Order of two Bloch levels at k = (1, 0, 0) in a face-centred orthorhombic lattice with space group Fmm2

A particle in the infinite continuum has H = −∇² + V, with

V = 1.5 C₁ + 0.5 C₂
C₁ = cos x cos y sin z
C₂ = cos 2y sin 2z

The coordinates are the phases bᵢ·r of the conventional cell's reciprocal basis, so ∇² = ∂x² + 0.75∂y² + 1.25∂z², with energies in units of ħ²b₁²/2m. Reciprocal vectors G = (h, j, l) have integer entries that are all even or all odd, and |G|² = h² + 0.75j² + 1.25l².

At Bloch vector k = (1, 0, 0), sector A is odd under (x, y, z) → (−x, y, z) and (−x, −y, z). Sector B is even under (−x, y, z) and (x, −y, z). Bound their lowest levels, E_A and E_B, and Δ = E_B − E_A.

Bounds are rounded outwards (lower ones down, upper ones up). Percentages and bounds on Δ come from the printed numbers.

Term by term V ≥ −(1.5×1 + 0.5×1) = −2, and subdividing the cell proves V ≥ v = −1.75.

Sector A has symmetrized waves of kinetic energy 1, 4, 6, …, of which 14 are needed.

function | kinetic energy t | mean square
f₁ = sin x | 1 | 1/2
f₂ = sin x cos 2y | 4 | 1/4
f₃ = sin 2x cos y sin z | 6 | 1/8
f₄ = sin 2x cos y cos z | 6 | 1/8
f₅ = sin x cos 2z | 6 | 1/4
f₆ = sin 3x | 9 | 1/2
f₇ = sin x cos 2y sin 2z | 9 | 1/8
f₈ = sin x cos 2y cos 2z | 9 | 1/8
f₉ = sin 3x cos 2y | 12 | 1/4
f₁₀ = sin 2x cos 3y cos z | 12 | 1/8
f₁₁ = sin 3x cos 2z | 14 | 1/4
f₁₂ = sin 2x cos y cos 3z | 16 | 1/8
f₁₃ = sin 3x cos 2y cos 2z | 17 | 1/8
f₁₄ = sin 2x cos 3y cos 3z | 22 | 1/8

C₁f₁ = (1/2) f₃
C₂f₁ = f₇
Vf₁ = 0.75 f₃ + 0.5 f₇
C₁f₃ = (1/8) f₁ + (1/8) f₂ − (1/8) f₅ + (1/8) f₆ − (1/8) f₈ + (1/8) f₉ − (1/8) f₁₁ − (1/8) f₁₃
C₂f₃ = (1/4) f₄ + (1/4) f₁₀ − (1/4) f₁₂ − (1/4) f₁₄
Vf₃ = 0.1875 f₁ + 0.1875 f₂ + 0.125 f₄ − 0.1875 f₅ + 0.1875 f₆ − 0.1875 f₈ + 0.1875 f₉ + 0.125 f₁₀ − 0.1875 f₁₁ − 0.125 f₁₂ − 0.1875 f₁₃ − 0.125 f₁₄

So f₁ has energy θ = 1, and squared couplings (after normalization) w₃ = 0.75²/4 = 0.140625 and w₇ = 0.5²/4 = 0.0625. Orthogonal to f₁ and f₃, H ≥ t + v ≥ 4 − 1.75 = 2.25. So E = 0.9614 is a lower bound if the Schur complement of H − E on f₁ and f₃ is nonnegative. Each other function lowers that by at most the product of its couplings over t + v − E, which leaves 1/2 × [[a, b], [b, c]], with
a = 0.0386 − 0.0625/6.2886 ≥ 0.02866
c = 1.25965 − (9/512)/1.2886 − (11/512)/3.2886 − (45/1024)/6.2886 − (11/512)/9.2886 − (9/512)/11.2886 − (1/256)/13.2886 − (9/1024)/14.2886 − (1/256)/19.2886 ≥ 1.2275
b = 0.1875
As a > 0 and ac ≥ b², E_A ≥ 0.9614. From above, f₁ + u f₃ has energy (1 + 0.375 u + 1.5 u²)/(1 + 0.25 u²), and u = −0.15 gives E_A ≤ 0.9721.

Sector B starts at t = 1, 2, 2, …, of which eleven are needed.

function | t | mean square
g₁ = cos x | 1 | 1/2
g₂ = cos y cos z | 2 | 1/4
g₃ = cos y sin z | 2 | 1/4
g₄ = cos x cos 2y | 4 | 1/4
g₅ = cos 2x cos y sin z | 6 | 1/8
g₆ = cos x cos 2z | 6 | 1/4
g₇ = cos 3y cos z | 8 | 1/4
g₈ = cos x cos 2y cos 2z | 9 | 1/8
g₉ = cos x cos 2y sin 2z | 9 | 1/8
g₁₀ = cos y cos 3z | 12 | 1/4
g₁₁ = cos 3y cos 3z | 18 | 1/4

C₁g₁ = (1/2) g₃ + (1/2) g₅
C₂g₁ = g₉
Vg₁ = 0.75 g₃ + 0.75 g₅ + 0.5 g₉
C₁g₃ = (1/4) g₁ + (1/4) g₄ − (1/4) g₆ − (1/4) g₈
C₂g₃ = (1/4) g₂ + (1/4) g₇ − (1/4) g₁₀ − (1/4) g₁₁
Vg₃ = 0.375 g₁ + 0.125 g₂ + 0.375 g₄ − 0.375 g₆ + 0.125 g₇ − 0.375 g₈ − 0.125 g₁₀ − 0.125 g₁₁

Here θ = 1, and w₃ = 0.75²/2 = 0.28125, w₅ = 0.75²/4 = 0.140625 and w₉ = 0.5²/4 = 0.0625. Keeping g₁ and g₃, with E = 0.23 below 2 − 1.75:
a = 0.77 − 0.140625/4.02 − 0.0625/7.02 ≥ 0.726
c = 0.885 − 0.0078125/0.02 − 0.0703125/2.02 − 0.0703125/4.02 − 0.0078125/6.02 − (9/256)/7.02 − 0.0078125/10.02 − 0.0078125/16.02 ≥ 0.434
b = 0.375
As a > 0 and ac ≥ b², E_B ≥ 0.23. From above, g₁ + u g₃ has energy (1 + 0.75 u + u²)/(1 + 0.5 u²), and u = −0.61 gives E_B ≤ 0.78.

So far −0.7421 ≤ Δ ≤ −0.1814, which already puts B lower. Now let P project on a sector's n functions of least kinetic energy, listed above or not. Ritz's upper bound ignores the rest. Schur's lower bound keeps the couplings to them, but lowers V to −1.75 among them. Aronszajn's lowers W = V + 1.75 ≥ 0 to WP(PWP)⁻¹PW, and also bounds the second level, which Temple's inequality needs.

sector | n | Ritz (upper) | Schur | Aronszajn | Temple | (upper − best lower)/splitting | time
A | 1 | 1.000 | 0.947 | 0.949 | 0.837 | 21% | 4 ms
A | 6 | 0.972 | 0.961 | 0.961 | 0.949 | 4.6% | 4 ms
A | 15 | 0.963830 | 0.963782 | 0.963782 | 0.963582 | 0.020% | 5 ms
A | 34 | 0.96378740 | 0.96378683 | 0.96378683 | 0.96378166 | 0.00024% | 7 ms
B | 1 | 1.00 | −0.04 | 0.09 | no bound | 377% | 4 ms
B | 3 | 0.770 | 0.702 | 0.707 | 0.544 | 26% | 5 ms
B | 8 | 0.733 | 0.720 | 0.720 | 0.661 | 5.4% | 4 ms
B | 18 | 0.72263 | 0.72229 | 0.72229 | 0.71842 | 0.14% | 6 ms
B | 44 | 0.72232602 | 0.72232508 | 0.72232509 | 0.72230221 | 0.00039% | 9 ms

Hence −0.24146231 ≤ Δ ≤ −0.24146081, and B is lower. Among all the levels at this k (uncertified), E_A is band 2 and E_B is band 1.

First-order perturbation theory gives Δ = 0, missing the splitting. Second order gives 1 − 0.140625/5 − 0.0625/8 ≈ 0.96406 for A, which is provably too high, by about 0.11% of |Δ|. For B it gives 1 − 0.28125/1 − 0.140625/5 − 0.0625/8 ≈ 0.68281, which is provably too low, by about 16% of |Δ|.

Against E_B ≈ 0.72233, at n = 8 the Ritz value, 0.73242, is 0.01009 too high and the Schur bound, 0.72007, is 0.00226 too low. The omitted part of the state has mean kinetic energy 9.1 and mean potential −0.3 (uncertified), where the bound assumes −1.75. Giving every omitted function the least of their kinetic energies, 8, makes the Schur bound 0.71736, which multiplies its error by 2.2. Using the floor −2 instead makes the Schur bound 0.71958, which multiplies its error by 1.2.